Certifying the spin gap of benzophenone in the Hubbard model

The molecule is C₁₃H₁₀O, with the SMILES O=C(c1ccccc1)c1ccccc1. Its 14 heavy atoms, numbered in that order, have one π orbital each, and the 15 bonds are 1–2–…–8, 9–10–11–12–13–14, 2–9, 3–8 and 9–14. The Hamiltonian is H = −t Σ hᵢⱼ + Σ εᵢnᵢ + U Σ nᵢ↑nᵢ↓, where hᵢⱼ = Σσ (c†ᵢσ cⱼσ + h.c.) hops along a bond. Here t = 1 and U = 1, so energies are in units of t. The site energy εᵢ is −1 on oxygen 1, and 0 elsewhere.

For 14 π electrons in this finite lattice model, E(M) is the lowest energy with Sᶻ = M, that is, with total spin at least M. Is the ground state a singlet, and by what margin?

Bounds are rounded outwards (lower ones down, upper ones up, after a tiny safety margin that can shift even round values). Gaps and percentages come from the rounded numbers.

The Hückel levels are −2.375, −2, −1.689, −1 (four times), 0.294, 1 (three times), 1.487, 2 and 2.283, so 14 free electrons close a shell below a gap of 1.294.

Free electrons have −20.13 at M = 0 and −18.83 at M = 1. With the interaction, matrix-product states of bond dimension 200 give E(0) ≤ −16.768 and E(1) ≤ −15.687.

The trial states suggest Δ = E(1) − E(0) ≈ 1.081, but a positive lower bound on Δ needs a lower bound on E(1) above −16.768. We minimize ⟨H⟩ over moments for which ⟨A†B⟩ is a positive semidefinite matrix, and verify the dual solution in interval arithmetic. The sector enters as ⟨A†Z⟩ = 0 for Z = Σnᵢ − 14 and, for M = 1, the total Sᶻ − 1. Moments are averaged over the eight permutations of the atoms that preserve H. Rung 0 draws A and B from 1, cᵢσ, nᵢ, nᵢ↑nᵢ↓, cᵢ↑cᵢ↓ and the spins Sᵢ, and each later rung adds a family, all together with adjoints, spin-rotated images and i ↔ j.

rung | added | moments | seconds | E(0) ≥ | E(1) ≥ | Δ ≥ | Δ ≤
0 | – | 202 and 364 | 0.3 | −19.815 | −18.686 | −1.918 | 4.128
1 | nᵢ↓cᵢ↑ on the 14 atoms | 280 and 520 | 0.4 | −16.907 | −16.032 | 0.736 | 1.220
2 | Sᶻᵢcⱼ↑ + S⁻ᵢcⱼ↓ on the 15 bonds | 541 and 1057 | 1.5 | −16.832 | −15.845 | 0.923 | 1.145
3 | Sᶻᵢcₖ↑ + S⁻ᵢcₖ↓ on the 19 pairs i, k two bonds apart | 1070 and 2210 | 11 | −16.808 | −15.813 | 0.955 | 1.121
4 | c†ᵢσ cⱼσ′ and cᵢσ cⱼσ′ on the 15 bonds | 1332 and 2897 | 26 | −16.806 | −15.810 | 0.958 | 1.119
5 | nᵢcⱼ↑ on the 15 bonds | 1878 and 4016 | 52 | −16.801 | −15.782 | 0.986 | 1.114

Rung 1 is the first to prove Δ > 0, and the last bracket is 12% as wide as the expected gap. So the ground state is a singlet, and these bounds put every other spin at least 0.986 higher. The differences of each rung's two lower bounds, 0.875, 0.987, 0.995, 0.996 and 1.019 from rung 1 on, are only estimates. At rung 2, a rotation-invariant mixture with only ⟨S²⟩ ≥ 2 has 541 moments and gives E(1) ≥ −16.832, a loss of 0.987.

Some uncertified moments at rung 5, beside the symmetry-averaged trial states', are:

moment | M = 0, optimum | M = 0, trial | M = 1, optimum | M = 1, trial
⟨Sᶻ₁⟩ | 0.000 | 0.000 | 0.313 | 0.362
⟨Sᶻ₂⟩ | 0.000 | 0.000 | 0.125 | 0.142
⟨Sᶻ₃⟩ | 0.000 | 0.000 | 0.043 | 0.041
⟨Sᶻ₄⟩ | 0.000 | 0.000 | 0.065 | 0.062
⟨Sᶻ₅⟩ | 0.000 | 0.000 | 0.010 | −0.004
⟨Sᶻ₆⟩ | 0.000 | 0.000 | 0.088 | 0.092
⟨h₁₂⟩ | 1.499 | 1.507 | 0.892 | 0.799
⟨h₂₃⟩ | 0.795 | 0.789 | 0.988 | 1.009
⟨h₃₄⟩ | 1.200 | 1.204 | 1.039 | 1.031
⟨h₄₅⟩ | 1.339 | 1.341 | 1.366 | 1.407
⟨h₅₆⟩ | 1.296 | 1.298 | 1.202 | 1.206

For other values of U the first rungs give these lower bounds on Δ.

U | E(0) ≤ | E(1) ≤ | difference | rung 1 | rung 2 | rung 3
2 | −13.918 | −13.042 | 0.876 | 0.087 | 0.516 | 0.589
4 | −9.776 | −9.229 | 0.547 | −0.814 | −0.157 | 0.049
8 | −5.912 | −5.657 | 0.255 | −1.129 | −0.484 | −0.171
16 | −3.543 | −3.420 | 0.123 | −0.756 | −0.341 | −0.093